Checking a proposed bound for an Ising–XXZ model on a triangle with three tails

Each site has a spin ½ with Pauli matrices X, Y, Z, and a string is a product of these. A bound on the lowest eigenvalue E₀ is claimed by adding the numbered lines. Is the proof sound, and is the claim true?
  (a) H = −3Z₁Z₂ − 3Z₁Z₃ − 3Z₁Z₄ − 3Z₂Z₃ − 3Z₂Z₅ − 3Z₃Z₆ + 2X₂X₃ + 2Y₂Y₃ + 2X₁X₄ + 2Y₁Y₄
    (1) −3Z₁Z₂ − 3Z₁Z₃ − 3Z₂Z₃ ≥ −3, as the strings commute, and their product keeps the three terms from all being negative
    (2) −3Z₁Z₄ + 2X₁X₄ + 2Y₁Y₄ ≥ −3, as one term is frustrated
    (3) 2X₂X₃ − 3Z₂Z₅ ≥ −√13, as these anticommute
    (4) 2Y₂Y₃ − 3Z₃Z₆ ≥ −√13, as these anticommute
    Claim: E₀ ≥ −6 − 2√13
  (b) H = −4Z₁Z₂ − 4Z₁Z₃ − 3Z₁Z₄ − 4Z₂Z₃ − 3Z₂Z₅ − 3Z₃Z₆ + 3X₃X₆ + 3Y₃Y₆ + 3X₂X₅ + 3Y₂Y₅
    (1) −3Z₃Z₆ + 3X₃X₆ + 3Y₃Y₆ ≥ −3, as one term is frustrated
    (2) −3Z₂Z₅ + 3X₂X₅ + 3Y₂Y₅ ≥ −3, as one term is frustrated
    (3) −4Z₁Z₂ ≥ −4
    (4) −4Z₁Z₃ ≥ −4
    (5) −Z₂Z₃ ≥ −1
    (6) −3Z₁Z₄ ≥ −3
    Claim: E₀ ≥ −18
  (c) H = 3Z₁Z₂ + 3Z₁Z₃ + 3Z₁Z₄ + 3Z₂Z₃ + 3Z₂Z₅ + 3Z₃Z₆ + 4X₂X₃ + 4Y₂Y₃ + 3X₁X₄ + 3Y₁Y₄
    (1) 3Z₁Z₂ + 3Z₁Z₃ + 3Z₂Z₃ ≥ −3, as one term is frustrated
    (2) 4X₂X₃ + 3Z₂Z₅ ≥ −5, as these anticommute
    (3) 4Y₂Y₃ + 3Z₃Z₆ ≥ −5, as these anticommute
    (4) 3X₁X₄ ≥ −3
    (5) 3Z₁Z₄ ≥ −3
    (6) 3Y₁Y₄ ≥ −3
    Claim: E₀ ≥ −22
  (d) H = Z₁Z₂ + Z₁Z₃ + 2Z₁Z₄ + Z₂Z₃ + 2Z₂Z₅ + 2Z₃Z₆ + X₃X₆ + Y₃Y₆ + X₁X₂ + Y₁Y₂
    (1) 2Z₃Z₆ + X₃X₆ + Y₃Y₆ ≥ −2, as one term is frustrated
    (2) Z₁Z₂ + Z₁Z₃ + Z₂Z₃ ≥ −1, as one term is frustrated
    (3) X₁X₂ + 2Z₁Z₄ ≥ −√5, as these anticommute
    (4) Y₁Y₂ + 2Z₂Z₅ ≥ −√5, as these anticommute
    Claim: E₀ ≥ −3 − 2√5

Proved bounds are rounded outwards (lower ones down, upper ones up). Percentages come from the rounded numbers as printed.

(a) Line by line:
(1) (−Z₁Z₂)(−Z₁Z₃) = Z₂Z₃, so when the first two terms are negative the third is negative too. The least value is −9, not −3.
(2) (−Z₁Z₄)(X₁X₄) = Y₁Y₄, so when the first two terms are negative the third is positive. The cheapest term to give up leaves −3.
(3) (2X₂X₃ − 3Z₂Z₅)² = 13, so the minimum is −√13.
(4) (2Y₂Y₃ − 3Z₃Z₆)² = 13, so the minimum is −√13.
The left sides add up to H. With line (1) corrected, the argument proves only E₀ ≥ −9 − 3 − √13 − √13 = −12 − 2√13 ≥ −19.2112, against the claimed −6 − 2√13 ≈ −13.2111.

For an upper bound, take the uniform mixture with Z₁Z₂ = Z₁Z₃ = Z₁Z₄ = Z₂Z₅ = Z₃Z₆ = 1. Only products of the fixed strings have nonzero means, so ⟨Z₂Z₃⟩ = 1, ⟨X₂X₃⟩ = ⟨Y₂Y₃⟩ = ⟨X₁X₄⟩ = ⟨Y₁Y₄⟩ = 0. This gives ⟨H⟩ = −3 − 3 − 3 − 3 − 3 − 3 = −18. That is below the claimed bound, so the claim is false.

Hence −19.2112 ≤ E₀ ≤ −18, a gap of 6.7% of the trial energy's depth below the spectrum's mean (at 0). Numerically (uncertified) E₀ ≈ −18.0000, so the lower bound has all of the slack.

(b) Line by line:
(1) (−Z₃Z₆)(X₃X₆) = Y₃Y₆, so when the first two terms are negative the third is positive. The cheapest term to give up leaves −3.
(2) (−Z₂Z₅)(X₂X₅) = Y₂Y₅, so when the first two terms are negative the third is positive. The cheapest term to give up leaves −3.
(3) (−4Z₁Z₂)² = 16, so the minimum is −4.
(4) (−4Z₁Z₃)² = 16, so the minimum is −4.
(5) (−Z₂Z₃)² = 1, so the minimum is −1.
(6) (−3Z₁Z₄)² = 9, so the minimum is −3.
The left sides add up to H − (−3Z₂Z₃), not to H. With the missing term bounded by its size, the argument proves only E₀ ≥ −3 − 3 − 4 − 4 − 1 − 3 − 3 = −21, against the claimed −18.

For an upper bound, take the uniform mixture with Z₁Z₂ = Z₁Z₃ = Z₁Z₄ = Z₂Z₅ = Z₃Z₆ = 1. Then ⟨Z₂Z₃⟩ = 1, ⟨X₃X₆⟩ = ⟨Y₃Y₆⟩ = ⟨X₂X₅⟩ = ⟨Y₂Y₅⟩ = 0. This gives ⟨H⟩ = −4 − 4 − 3 − 4 − 3 − 3 = −21. That is below the claimed bound, so the claim is false. The bounds meet, so E₀ = −21.

(c) Line by line:
(1) (Z₁Z₂)(Z₁Z₃) = Z₂Z₃, so when the first two terms are negative the third is positive. The cheapest term to give up leaves −3.
(2) (4X₂X₃ + 3Z₂Z₅)² = 25, so the minimum is −5.
(3) (4Y₂Y₃ + 3Z₃Z₆)² = 25, so the minimum is −5.
(4) (3X₁X₄)² = 9, so the minimum is −3.
(5) (3Z₁Z₄)² = 9, so the minimum is −3.
(6) (3Y₁Y₄)² = 9, so the minimum is −3.
The left sides add up to H. So the proof is sound, and E₀ ≥ −22.

For an upper bound, take these blocks side by side (unnormalized, with Z = 1 on ↑):
  |↑↓⟩ − |↓↑⟩ on sites 1 and 4, with ⟨Z₁⟩ = 0, ⟨X₁X₄⟩ = ⟨Y₁Y₄⟩ = ⟨Z₁Z₄⟩ = −1
  |↑↓↓⟩ − 2|↓↑↓⟩ on sites 2, 3 and 6, with ⟨Z₂⟩ = ⟨Z₃Z₆⟩ = −3/5, ⟨Z₃⟩ = 3/5, ⟨X₂X₃⟩ = ⟨Y₂Y₃⟩ = −4/5, ⟨Z₂Z₃⟩ = −1
  |↑⟩ on site 5, with ⟨Z₅⟩ = 1
A term's mean is the product of its parts' means in the blocks. This gives ⟨H⟩ = 3·(−1) + 3·(−1) + 3·(−3/5) + 3·(−3/5) + 4·(−4/5) + 4·(−4/5) + 3·(−1) + 3·(−1) = −22. The bounds meet, so E₀ = −22.

(d) Line by line:
(1) (Z₃Z₆)(X₃X₆) = −Y₃Y₆, so when the first two terms are negative the third is negative too. The least value is −4, not −2.
(2) (Z₁Z₂)(Z₁Z₃) = Z₂Z₃, so when the first two terms are negative the third is positive. The cheapest term to give up leaves −1.
(3) (X₁X₂ + 2Z₁Z₄)² = 5, so the minimum is −√5.
(4) (Y₁Y₂ + 2Z₂Z₅)² = 5, so the minimum is −√5.
The left sides add up to H. With line (1) corrected, the argument proves only E₀ ≥ −4 − 1 − √5 − √5 = −5 − 2√5 ≥ −9.4722, against the claimed −3 − 2√5 ≈ −7.4721.

For an upper bound, take these blocks side by side:
  4|↑↓↑⟩ − |↓↑↑⟩ on sites 1, 2 and 5, with ⟨Z₁⟩ = 15/17, ⟨Z₂⟩ = ⟨Z₂Z₅⟩ = −15/17, ⟨X₁X₂⟩ = ⟨Y₁Y₂⟩ = −8/17, ⟨Z₁Z₂⟩ = −1
  |↑↓⟩ − |↓↑⟩ on sites 3 and 6, with ⟨Z₃⟩ = 0, ⟨X₃X₆⟩ = ⟨Y₃Y₆⟩ = ⟨Z₃Z₆⟩ = −1
  |↓⟩ on site 4, with ⟨Z₄⟩ = −1
This gives ⟨H⟩ = −1 + 2·(15/17)·(−1) + 2·(−15/17) + 2·(−1) − 1 − 1 − 8/17 − 8/17 = −161/17 ≤ −9.4705. That is below the claimed bound, so the claim is false.

Hence −9.4722 ≤ E₀ ≤ −9.4705, a gap of 0.018% of the trial energy's depth below the spectrum's mean (at 0). Numerically E₀ ≈ −9.47214, so the upper bound has all of the slack, but for rounding.